He⁺ in a spherical cavity with a screening cloud and a Robin wall: Temple and Lehmann bounds

In atomic units, H = −½∇² − 2/r + 0.3 − 0.004r² acts in the 3D continuum region r < 5, with ∂ψ/∂r = −½ψ at r = 5. The terms after the first two are the potential of a uniform cloud of charge −1 that fills the ball. Enclose E, the lowest level with ℓ = 2. Levels are counted within that sector.

Bounds, including intermediate ones, are rounded outwards (lower ones down, upper ones up). Gaps and percentages come from the printed numbers.

If E < ρ ≤ E₂, the second level, then (H − E)(H − ρ) ≥ 0. That gives Temple's E ≥ ⟨H⟩ − variance/(ρ − ⟨H⟩) whenever ⟨H⟩ < ρ. A polynomial with one node whose local energy Hψ/ψ is proved to exceed 0.662 shows that E₂ does too. Rounding down, take ρ = 0.66.

Put r = 5x and write the radial function as r² f(x). On 0 < x < 1,
  Hf = [−x f″ − 6f′ − (20 − 15x + 5x³)f]/(50x).
The measure is x⁶ dx, and f needs f′(1) = −(9/2)f(1). The first three basis functions are
  f₁ = 11 − 9x,  Hf₁ = −(83/25)/x + 69/10 − (27/10)x − (11/10)x² + (9/10)x³
  f₂ = 13x − 11x²,  Hf₂ = −(39/25)/x − 53/25 + (83/10)x − (33/10)x² − (13/10)x³ + (11/10)x⁴
  f₃ = 15x² − 13x³,  Hf₃ = −21/5 + (6/25)x + (97/10)x² − (39/10)x³ − (3/2)x⁴ + (13/10)x⁵
i, j | ⟨fᵢ, fⱼ⟩ | ⟨fᵢ, Hfⱼ⟩ | ⟨Hfᵢ, Hfⱼ⟩
1, 1 | 43/28 | 4129/27720 | 7113247/150150000
1, 2 | 479/360 | 2903/18480 | 6630399/100100000
2, 2 | 53/45 | 53771/300300 | 11069161/112612500
1, 3 | 193/165 | 3131/19800 | 170369/2145000
2, 3 | 139/132 | 189901/1001000 | 44601923/360360000
3, 3 | 21/22 | 20879/100100 | 33268679/204204000

Alone, f₁ has ⟨H⟩ = 4129/42570 ≈ 0.0970 and variance 0.02144. Subtracting 0.02144/0.563 ≈ 0.0381 gives E ≥ 0.0589.
The 2×2 secular equation ε² − 0.844419ε + 0.0520035 ≈ 0 has roots 0.066883 and 0.77754 (rounded up), so E ≤ 0.066883. Lehmann's vector, which maximizes the Temple bound, is near
  f = 2f₁ − f₂ = 22 − 31x + 11x²,
  Hf = −(127/25)/x + 398/25 − (137/10)x + (11/10)x² + (31/10)x³ − (11/10)x⁴,
with ⟨H⟩ = 65999/900185 ≈ 0.073317 and variance 0.0060538. Subtracting 0.0060538/0.58668 ≈ 0.010319 gives E ≥ 0.0629.
The 3×3 secular equation ε³ − 2.734834ε² + 1.503089ε − 0.08489335 ≈ 0 has roots 0.063688, 0.66417 and 2.0070 (rounded up), so E ≤ 0.063688. Lehmann's vector is near
  f = 5f₁ + 8f₂ − 6f₃ = 55 + 59x − 178x² + 78x³,
  Hf = −(727/25)/x + 2137/50 + (2573/50)x − (901/10)x² + (35/2)x³ + (89/5)x⁴ − (39/5)x⁵,
with ⟨H⟩ ≈ 0.0907 and variance 0.01567. Subtracting 0.01567/0.5693 ≈ 0.0275 gives E ≥ 0.0632.

More polynomials close the gap, which is given relative to Δ = E₂ − E ≈ 0.599:
functions | Ritz upper | Temple with Ritz's vector | Lehmann lower | gap/Δ | seconds
1 | 0.097 | 0.058 | 0.058 | 0.065 | 0.001
2 | 0.0669 | 0.0574 | 0.0631 | 0.0063 | 0.003
3 | 0.06369 | 0.06231 | 0.06320 | 8.2e-4 | 0.003
4 | 0.063463 | 0.063366 | 0.063384 | 1.3e-4 | 0.005
6 | 0.063452958 | 0.063452862 | 0.063452880 | 1.3e-7 | 0.01
8 | 0.0634529540082 | 0.0634529539985 | 0.0634529540010 | 1.2e-11 | 0.01

At ρ = 0.66, raising the lower bound from 0.06320 to 0.0634529540010 closes 52% of the 3-function gap.

The sector's lowest level of H + g/r is concave in g, with slope ⟨1/r⟩. Local-energy bounds put it above 0.09307 at g = 0.1, above 0.03353 at g = −0.1 and below 0.06346 at g = 0. The two chords give 0.2961 ≤ ⟨1/r⟩ ≤ 0.2993.